Boundary terms in a cluster bound for the spinless t–V model on the face-centred cubic lattice at n = 1/2

Spinless fermions move on an infinite three-dimensional lattice. The bond vectors, in the lattice basis, are (1,0,0), (0,1,0), (0,0,1), (1,0,−1), (1,−1,0), (0,1,−1). Each site has twelve bonds.

  H = Σ_bonds [−t T_ij + V q_i q_j],

with T_ij = c†_i c_j + h.c. and q_i = n_i − ½. Here t = 1 and V = 1. There are n = 1/2 fermions per site, and e is the ground-state energy per site.

Take the cluster 001 002 010 011 100 101 110, with sites numbered 1 to 7 in that order. Sites are named by position, so 100 is the site at (1,0,0). Which equalities between the means of equivalent operators raise its lower bound on e most, starting from equal weights?

Bounds are rounded outwards (lower ones down, upper ones up). Gaps and percentages come from the printed numbers.

Averaging a ground state over the lattice's symmetries keeps its energy and gives equivalent terms equal means. So if a cluster operator h has the same total coefficient, for each type of term, as one cell of H − μ Σ q_i, then e = ⟨h⟩, which is at least the lowest level λ of h over all sectors of particle number. Each bound has its own best μ, and a cluster's means refer to a mixture of the lowest states of h with the right density. The cluster has the bonds 12 13 14 15 16 24 26 34 35 37 46 47 56 57 67. Equal weights give
  h = −0.4(T_12 + T_13 + T_14 + T_15 + T_16 + T_24 + T_26 + T_34 + T_35 + T_37 + T_46 + T_47 + T_56 + T_57 + T_67) + 0.4(q_1 q_2 + q_1 q_3 + q_1 q_4 + q_1 q_5 + q_1 q_6 + q_2 q_4 + q_2 q_6 + q_3 q_4 + q_3 q_5 + q_3 q_7 + q_4 q_6 + q_4 q_7 + q_5 q_6 + q_5 q_7 + q_6 q_7) − μ[(1/7)(q_1 + q_2 + q_3 + q_4 + q_5 + q_6 + q_7)],
and e ≥ −2.4012 at μ ≈ 0.51. The largest sector has 35 states. Some of the means that should agree are (uncertified)
  T_12 0.491, T_13 0.393, T_14 0.160, T_35 0.336;
  q_1 q_2 −0.070, q_1 q_3 −0.053, q_1 q_4 −0.011, q_3 q_5 −0.042;
  q_1 −0.029, q_2 0.002, q_3 0.028.

Upper bounds come from trial states. Uncorrelated sites, filled at random, have energy 0. A Hartree–Fock state with about equal densities on all sites gives e ≤ −1.3779. Separate rods holding 11/18 of the bonds, in matrix-product states of bond dimension 50, give e ≤ −1.0959. A gap is the distance from a lower bound to −1.3779, relative to the energy 1.3779 gained over the uncorrelated sites.

If operators F and G are equivalent in the lattice, a multiple of F − G may be added to h, and the best one forces ⟨F⟩ = ⟨G⟩. Below, operators are averaged over the permutations generated by (3 5)(4 6) and (1 4)(5 7). For the five types of operator whose means disagree most, among simple ones on up to three orbitals, imposing just the most violated relation gives
  T_12 − T_14, with mean 0.331: e ≥ −2.2722;
  q_1 T_46 − q_2 T_14, with mean 0.109: e ≥ −2.3561;
  q_3 T_56 − q_1 T_47, with mean 0.076: e ≥ −2.3641;
  q_1 q_4 − q_1 q_2, with mean 0.059: e ≥ −2.3657;
  q_3 − q_1, with mean 0.057: e ≥ −2.3975.
Each step below makes such trials and keeps the best, reoptimizing all coefficients. An arrow is a translation, and ~ another symmetry.
step | F | G | their sites | ⟨F⟩, ⟨G⟩ before | both after | lower bound | its rise as a share of the starting gap
1 | T_12 | T_14 | 001 002 ~ 001 011 | 0.491, 0.160 | 0.352 | −2.2722 | 13%
2 | q_3 T_56 | q_1 T_47 | 010 100 101 ~ 001 011 110 | 0.081, 0.036 | 0.058 | −2.2577 | 1.4%
3 | q_3 T_57 | q_1 T_34 | 010 100 110 ~ 001 010 011 | −0.032, −0.084 | −0.071 | −2.2489 | 0.9%
4 | q_1 T_35 | q_1 T_34 | 001 010 100 ~ 001 010 011 | −0.024, −0.071 | −0.060 | −2.2433 | 0.5%
5 | q_1 T_24 | q_3 T_14 | 001 002 011 ~ 010 001 011 | −0.035, −0.061 | −0.037 | −2.2394 | 0.4%
6 | q_1 q_2 | q_3 q_5 | 001 002 ~ 010 100 | −0.035, −0.051 | −0.040 | −2.2357 | 0.4%
7 | q_1 T_24 | q_1 T_46 | 001 002 011 ~ 001 011 101 | −0.042, −0.066 | −0.044 | −2.2321 | 0.4%
8 | q_3 T_12 | q_2 T_13 | 010 001 002 ~ 002 001 010 | 0.068, 0.041 | 0.060 | −2.2302 | 0.2%
9 | q_2 T_14 | q_3 T_57 | 002 001 011 ~ 010 100 110 | −0.040, −0.064 | −0.063 | −2.2241 | 0.6%

Steps 2, 3, 4, 5, 7, 8 and 9 bring in operators that h did not contain. Rounded to three decimals, the final certificate, at μ = 1.01, adds to h
  0.884(T_12 − T_14) + 0.685(q_3 T_56 − q_1 T_47) + 0.567(q_3 T_57 − q_1 T_34) + 0.33(q_1 T_35 − q_1 T_34) + 0.139(q_1 T_24 − q_3 T_14) + 1.227(q_1 q_2 − q_3 q_5) + 0.221(q_1 T_24 − q_1 T_46) + 0.504(q_3 T_12 − q_2 T_13) + 0.421(q_2 T_14 − q_3 T_57).
With 0, 1, 2, … fermions the lowest levels are about 2.00, −1.07, −2.10, −2.225, −2.224, −2.224, −0.94, 0.99. The proved minimum gives e ≥ −2.2246. A separate certificate, not shown, has less rounded coefficients, and its own minimum over all particle numbers gives −2.2241.

Optimizing the weights of H's terms imposes 8 relations and gives −2.2497. Whole families add to that:
family | more relations | lower bound | share of that gap closed
+ q_k T_ij | 12 | −2.1716 | 9.0%
+ q_k q_i q_j | 5 | −2.2275 | 2.5%
+ the families on up to three orbitals together | 17 | −2.1715 | 9.0%
The single families' largest mismatches at the optimized weights are q_1 T_46 −0.029 against q_1 T_34 −0.080; q_1 q_3 q_4 0.014 against q_1 q_4 q_6 −0.005.
The last row took 0.2 s from a warm start, and the nine chosen relations reach 77% of its gain over their starting point.

The gap 0.7936 of the best bound splits among the terms of H by the difference of their uncertified means:
term | coefficient per site | mean in the bound | in the best trial state | part of the gap
T_ij | −6 | 0.33248 | 0.21780 | 0.6881
q_i q_j | 6 | −0.02944 | −0.01186 | 0.1055

Result: −2.1715 ≤ e ≤ −1.3779, a gap of 58%. The lower bound comes from adding the families on up to three orbitals together, by a separate certificate that is not shown.